The best order of 8 unequal ions on a ring

8 classical particles move on a circle of radius 1: 2 of kind A (charge q = 3), 4 of kind B (charge q = 4) and 2 of kind C (charge q = 6). A pair at chord distance r adds qq′/r. Find the order in the ground state, and enclose its energy E₀.

Bounds, including the cost of other orders, are rounded outwards (lower ones down, upper ones up), and the closest rival's energy down and its slack up. Percentages come from the printed bounds.

Clusters first. Each pair is best off diametrically opposite, which gives AA 1 × 4.5, AB 8 × 6, AC 4 × 9, BB 6 × 8, BC 8 × 12, CC 1 × 18. So E₀ ≥ 250.5. The sum of a triple's three such pair energies has the minimum (certified as below) AAB 19.0187 (×4), AAC 25.7330 (×2), ABB 23.0508 (×12), ABC 30.9381 (×16), ACC 41.1218 (×2), BBB 27.7128 (×4), BBC 36.8227 (×12), BCC 48.3169 (×4). Each pair lies in 6 triples, and dividing the total by 6 gives E₀ ≥ 287.89. The 70 clusters of 4, divided by 15, give 317.33. The 56 clusters of 5, divided by 20, give 341.76.

In a fixed cyclic order a pair's angle θ stays between 0 and 2π, and with r = 2 sin(θ/2) its energy has a second derivative of at least (1/8)qq′. Under shifts δ with Σqδ = 0, the pairs' Taylor terms ½ × (1/8)qq′(δ − δ′)² add up to (17/8)Σqδ², as Σq = 34. So trial angles with net torques G (per radian) bound their whole order by E ≥ E_trial − Σ (2/17)G²/q. Take ABBBBCAC at 0, 39.6, 82.8, 126.2, 169.9, 220.5, 267.3, 313.9 degrees. For each later particle, a row gives the distance, the pair energy and the torque on that particle, each calculated from the angles.
A₁ | 0.677, 17.71281, 24.6 | 1.323, 9.07288, 5.146 | 1.784, 6.72798, 1.707 | 1.992, 6.02338, 0.266 | 1.876, 9.59293, −1.77 | 1.447, 6.21917, −2.966 | 0.783, 22.98649, −27.011
B₂ | 0.736, 21.73178, 27.444 | 1.372, 11.6649, 6.189 | 1.815, 8.81629, 2.042 | 2, 12.00037, −0.047 | 1.829, 6.56019, −1.45 | 1.36, 17.64495, −9.511
B₃ | 0.739, 21.63643, 27.185 | 1.378, 11.61124, 6.107 | 1.865, 12.86671, 2.489 | 1.998, 6.00463, −0.118 | 1.804, 13.30068, −3.179
B₄ | 0.744, 21.49509, 26.803 | 1.466, 16.36803, 7.592 | 1.886, 6.36313, 1.124 | 1.995, 12.02714, −0.405
B₅ | 0.855, 28.07951, 29.701 | 1.503, 7.98654, 3.508 | 1.902, 12.61755, 2.05
C₆ | 0.794, 22.66158, 26.184 | 1.456, 24.733, 11.654
A₇ | 0.791, 22.75339, 26.416
particle | G | slack
A₁ | 0.028 | 3.1×10⁻⁵
B₂ | −0.067 | 0.00013
B₃ | 0.106 | 0.00033
B₄ | −0.033 | 3.2×10⁻⁵
B₅ | −0.041 | 4.9×10⁻⁵
C₆ | 0.127 | 0.00032
A₇ | −0.134 | 0.00070
C₈ | 0.014 | 3.8×10⁻⁶
The rows' pair energies sum to 78.33564 + 78.41848 + 65.41969 + 56.25339 + 48.6836 + 47.39458 + 22.75339. The minimum for ABBBBCAC is therefore in [397.2571, 397.2588].

trial for ABBBBCAC | lower | upper | gap/E₀
equal spacing | 389.1 | 398.6 | 2.4%
equilibrium rounded to 5° | 391.7 | 397.7 | 1.5%
equilibrium rounded to 1° | 397.05 | 397.28 | 0.058%
equilibrium rounded to 0.1° | 397.2571 | 397.2588 | 0.00043%
Measured from the final upper bound, the cluster bounds leave 37%, 28%, 20% and 14%.

The closest rival, ABBBCABC, taken at 0, 39.6, 82.9, 126.6, 177.1, 223.4, 263.4, 313.9, has the torques 0.0205, 0.0019, 0.0752, −0.0899, 0.0903, 0.0332, 0.0073, −0.1384, so it can't go below its energy less its slack, 397.2887 − 0.0011 = 397.2876. Certifying all 33 orders (up to rotation and reflection) at their equilibria, in interval arithmetic, took 0.06 s. The table has the lowest 14 and the highest two.
rank | order | spacings, each to the nearest degree | E, at least
1 | ABBBBCAC | 40, 43, 43, 44, 51, 47, 47, 46 | 397.25864
2 | ABBBCABC | 40, 43, 44, 51, 46, 40, 50, 46 | 397.2886
3 | ABBCABBC | 40, 44, 51, 46, 40, 44, 51, 46 | 397.2894
4 | ABBBCBAC | 40, 43, 44, 51, 51, 40, 46, 46 | 397.2931
5 | ABBCBBAC | 40, 44, 51, 51, 44, 40, 46, 46 | 397.2949
6 | ABACBBBC | 40, 40, 46, 51, 44, 44, 51, 46 | 397.2956
7 | ABBACBBC | 40, 43, 40, 46, 51, 44, 51, 46 | 397.3057
8 | AACBBBBC | 36, 46, 51, 44, 43, 44, 51, 46 | 397.3124
9 | ABBBACBC | 40, 43, 43, 40, 46, 51, 51, 46 | 397.3382
10 | ABBBCACB | 39, 43, 44, 51, 47, 47, 50, 39 | 397.3396
11 | ABBCACBB | 39, 43, 51, 47, 47, 51, 43, 39 | 397.3516
12 | ABBCBABC | 40, 44, 51, 50, 40, 40, 50, 46 | 397.3560
13 | ABBCABCB | 39, 44, 50, 46, 40, 51, 50, 39 | 397.366
14 | ABBCBACB | 39, 44, 51, 51, 40, 46, 50, 39 | 397.367
32 | AABBBCCB | 35, 39, 43, 44, 51, 58, 51, 39 | 397.731
33 | AABBCCBB | 35, 39, 43, 51, 59, 51, 43, 39 | 397.751
The first equilibrium's energy is at most 397.25865. So 397.25864 ≤ E₀ ≤ 397.25865, and the ground state is ABBBBCAC. Any inequivalent order costs at least 0.029 more, about 0.0073% of E₀.